The one-dimensional soft-Coulomb model of B³⁺

Two electrons on a continuous line repel by w(r) = 1/√(r² + 1), in atomic units. A nucleus of charge 5 attracts each with v(x) = −5/√(x² + 1). E is the lowest singlet, and E′ the lowest triplet.

Bounds, including those on v, orbital energies and Onsager's cost, are rounded outwards (lower ones down, upper ones up). Tabulated gaps and the percentage recovered come from the printed numbers.

Cutting the line at ±6 with Neumann conditions can only lower E, and v ≥ −0.822 outside. With one or two electrons out there, their repulsion dropped and the rest bounded as below, the energy is at least −4.097 − 0.822 = −4.919 or −2 × 0.822 = −1.644. So a lower bound for |x| < 6 holds on the whole line, up to −4.919.

At the nucleus, v(0) = −5. Inside the cuts, orbitals 1 to 3 have energies of at least −4.097, −2.678, −1.845. Dropping w gives E ≥ −2 × 4.097 = −8.194.

Onsager: w is positive definite, so the two electrons with countercharge 1.7 at 0 have energy ≥ 0, self-terms included. In place of their repulsion, v becomes −3.3/√(x² + 1), at a cost of ½(2 + 1.7²)w(0) ≤ 2.445. The new levels inside the cuts give E ≥ −2 × 2.596 − 2.445 = −7.637, recovering 68% of w's effect (about 0.823).

A preliminary trial state gives E ≤ −7.37. Bazley's inequality w ≥ P[P(w + c)⁻¹P]⁻¹P − c holds for any projection P and shift c > 0. If P keeps the orbital products with energy under the cutoff −7.37 + c, all others stay at or above −7.37, and a finite matrix gives the bound. For the orbitals (1,1) alone, ⟨w⟩ ≈ 0.831 would become 1/0.7634 − 0.5 ≈ 0.810 at c = 0.5. The cutoff −6.87 keeps one singlet and gives −7.384. The best trial state's main configurations in the first eight orbitals have these uncertified weights.
orbitals | energy | in that matrix's lowest state | in the best trial state
(1,1) | −2 × 4.097 = −8.194 | 1.0000 | 0.9962
(1,3) | −4.097 − 1.845 = −5.942 | left out | 0.0022
(2,2) | −2 × 2.678 = −5.356 | left out | 0.0012
all others | – | under 0.0005 | 0.0004

Rayleigh–Ritz with walls at ±6 gives upper bounds, and gaps are relative to w's effect, 0.823.
c | cutoff | Neumann states | lower | upper | gap | time
0.5 | −6.87 | 1 | −7.384 | −7.361 | 2.8% | 80 ms
1.5 | −5.87 | 3 | −7.3735 | −7.3662 | 0.89% | 70 ms
3 | −4.37 | 9 | −7.3715 | −7.3699 | 0.19% | 90 ms
5 | −2.37 | 25 | −7.37116 | −7.37086 | 0.036% | 0.11 s
10 | 2.63 | 88 | −7.371082 | −7.371058 | 0.0029% | 0.12 s
30 | 22.63 | 331 | −7.3710777 | −7.3710763 | 0.00017% | 0.32 s
So −7.3710777 ≤ E ≤ −7.3710763. Even without w, the enclosures of the orbital energies would leave a gap of 8.4×10⁻⁷. The trial state has ⟨w⟩ ≈ 0.812 and largest natural occupations 1.997, 0.003, under 0.001, under 0.001.

The same method encloses the other state.
state | bound without w (inside the cuts) | main orbitals and weight | lower | upper | minus E
lowest triplet | −6.775 | (1,2), 99% | −6.1847636 | −6.1847577 | [1.1863127, 1.1863200]

Heavier nuclei give:
nuclear charge | E | E′ − E
6 | [−9.15221, −9.15220] | [1.39147, 1.39149]
7 | [−10.95193, −10.95192] | [1.58139, 1.58141]
9 | [−14.59211, −14.59210] | [1.92643, 1.92645]